Solvable potentials from below for a well between two plateaus

(a) A particle on the line has H = −d²/dx² + V with V = 8 tanh⁴x + tanh³x (ħ²/2m = 1). E₀ < E₁ < … are its levels. Bound the first levels from below, each by its own solvable potential, and enclose the spacing E₁ − E₀.
(b) As in (a), with V = 8 tanh⁴x + 2 tanh³x.

Bounds are rounded outwards (lower ones down, upper ones up). Percentages and bounds on E₁ − E₀ come from the rounded numbers as printed.

(a) Put t = tanh x ∈ (−1, 1), so that t′ = 1 − t² and V = 8t⁴ + t³, which tends to 7 on the left and 9 on the right.

By the min–max principle, V ≥ V₀ + C everywhere puts each level at least C above the matching level of V₀. The best V₀ can differ for each n.

Level n = 0. The Rosen–Morse potential V₀ = 40t²/9 + 5t/18 has levels eₙ = 40/9 − (5/3 − n)² − (25/1296)/(5/3 − n)² while 5/3 − n > √5/6, and a continuum from 25/6. Since
  V − V₀ + 2/3 = 8t⁴ + t³ − 40t²/9 − 5t/18 + 2/3 = (t − 1/2)²[8(t + 9/16)² + 7/288] + (1/36)(t + 1) ≥ 0
min–max gives E₀ ≥ 239/144 − 2/3 = 143/144.

Level n = 1. The Rosen–Morse potential V₀ = 204t²/25 + 12t/25 has levels eₙ = 204/25 − (12/5 − n)² − (36/625)/(12/5 − n)² while 12/5 − n > √6/5, and a continuum from 192/25. Since
  V − V₀ + 54/25 = 8t⁴ + t³ − 204t²/25 − 12t/25 + 54/25 = (t + 3/4)²[8(t − 11/16)² + 33/800] + (7/400)(t − 3/4)² ≥ 0
min–max gives E₁ ≥ 7559/1225 − 54/25 = 4913/1225.

Level n = 2. The Rosen–Morse potential V₀ = 12t² + 3t/4 has levels eₙ = 12 − (3 − n)² − (9/64)/(3 − n)² while 3 − n > √6/4, and a continuum from 45/4. Since
  V − V₀ + 68/15 = 8t⁴ + t³ − 12t² − 3t/4 + 68/15 = 8(t² + t/16 − 3/4)² + (1/32)(t + 1)(1 − t) + 1/480 ≥ 0
min–max gives E₂ ≥ 695/64 − 68/15 = 6073/960.

Upper bounds. The eigenvalues of H on any two-dimensional subspace, its Ritz values, lie above E₀ and E₁ in turn. Take φ = e^(−x/4) (sech x)^(3/2) and the orthogonal χ = (t + 1/6)φ. Matrix elements are taken as (g, Hh) = ∫(g′h′ + Vgh). Averaging over the normalized φ², (n + 3)⟨tⁿ⁺¹⟩ = n⟨tⁿ⁻¹⟩ − (1/2)⟨tⁿ⟩, so ⟨t⟩ = −1/6, ⟨t²⟩ = 13/48, ⟨t³⟩ = −3/32, ⟨t⁴⟩ = 55/384, ⟨t⁵⟩ = −49/768 and ⟨t⁶⟩ = 383/4096. Then
  (φ, Hφ) = ⟨8t⁴ + t³ + 9t²/4 + 3t/4 + 1/16⟩ = 55/48 − 3/32 + 39/64 − 1/8 + 1/16 = 307/192
  (φ, Hχ) = ⟨8t⁵ + 7t⁴/3 + 47t³/12 + 11t²/8 − 21t/16 − 23/96⟩ = −49/96 + 385/1152 − 47/128 + 143/384 + 7/32 − 23/96 = −221/1152
  (χ, Hχ) = ⟨8t⁶ + 11t⁵/3 + 245t⁴/36 + 91t³/36 − 109t²/24 − 23t/24 + 529/576⟩ = 383/512 − 539/2304 + 13475/13824 − 91/384 − 1417/1152 + 23/144 + 529/576 = 7603/6912
  ‖χ‖² = ⟨t² + t/3 + 1/36⟩ = 13/48 − 1/18 + 1/36 = 35/144
The Ritz values solve (E − 307/192)(E − 7603/1680) = 48841/322560, so E₀ ≤ 13719/4480 − √((19667/13440)² + 48841/322560) < 1.55 and E₁ ≤ 13719/4480 + √((19667/13440)² + 48841/322560) < 4.58.

So 0.99 ≤ E₀ ≤ 1.55 and 4.01 ≤ E₁ ≤ 4.58, which gives 2.46 ≤ E₁ − E₀ ≤ 3.59. Numerically (not certified) the levels are 1.459, 4.551 and 6.845, so the lower bounds 0.99, 4.01 and 6.32 miss by 15%, 17% and 17% of the first spacing.

(b) Put t = tanh x ∈ (−1, 1), so that t′ = 1 − t² and V = 8t⁴ + 2t³, which tends to 6 on the left and 10 on the right.

Level n = 0. The Rosen–Morse potential V₀ = 15t²/4 + 3t/8 has levels eₙ = 15/4 − (3/2 − n)² − (9/256)/(3/2 − n)² while 3/2 − n > √3/4, and a continuum from 27/8. Since
  V − V₀ + 8/15 = 8t⁴ + 2t³ − 15t²/4 − 3t/8 + 8/15 = 8(t² + t/8 − 1/4)² + (1/8)(t + 1/2)² + 1/480 ≥ 0
min–max gives E₀ ≥ 95/64 − 8/15 = 913/960.

Level n = 1. The Rosen–Morse potential V₀ = 176t²/25 + 22t/25 has levels eₙ = 176/25 − (11/5 − n)² − (121/625)/(11/5 − n)² while 11/5 − n > √11/5, and a continuum from 154/25. Since
  V − V₀ + 13/8 = 8t⁴ + 2t³ − 176t²/25 − 22t/25 + 13/8 = 8(t² + t/8 − 9/20)² + (7/200)(t + 2/7)² + 3/1400 ≥ 0
min–max gives E₁ ≥ 4919/900 − 13/8 = 6913/1800.

Upper bounds. Take φ = e^(−x/2) (sech x)^(3/2) and the orthogonal χ = (t + 1/3)φ. Averaging over the normalized φ², (n + 3)⟨tⁿ⁺¹⟩ = n⟨tⁿ⁻¹⟩ − ⟨tⁿ⟩, so ⟨t⟩ = −1/3, ⟨t²⟩ = 1/3, ⟨t³⟩ = −1/5, ⟨t⁴⟩ = 1/5, ⟨t⁵⟩ = −1/7 and ⟨t⁶⟩ = 1/7. Then
  (φ, Hφ) = ⟨8t⁴ + 2t³ + 9t²/4 + 3t/2 + 1/4⟩ = 8/5 − 2/5 + 3/4 − 1/2 + 1/4 = 17/10
  (φ, Hχ) = ⟨8t⁵ + 14t⁴/3 + 53t³/12 + 11t²/4 − 3t/4 − 5/12⟩ = −8/7 + 14/15 − 53/60 + 11/12 + 1/4 − 5/12 = −12/35
  (χ, Hχ) = ⟨8t⁶ + 22t⁵/3 + 305t⁴/36 + 47t³/9 − 19t²/6 − 5t/3 + 25/36⟩ = 8/7 − 22/21 + 61/36 − 47/45 − 19/18 + 5/9 + 25/36 = 296/315
  ‖χ‖² = ⟨t² + 2t/3 + 1/9⟩ = 1/3 − 2/9 + 1/9 = 2/9
The Ritz values solve (E − 17/10)(E − 148/35) = 648/1225, so E₀ ≤ 83/28 − √((177/140)² + 648/1225) < 1.51 and E₁ ≤ 83/28 + √((177/140)² + 648/1225) < 4.43.

So 0.95 ≤ E₀ ≤ 1.51 and 3.84 ≤ E₁ ≤ 4.43, which gives 2.33 ≤ E₁ − E₀ ≤ 3.48. Numerically (not certified) the levels are 1.417 and 4.388, so the lower bounds 0.95 and 3.84 miss by 16% and 18% of the first spacing.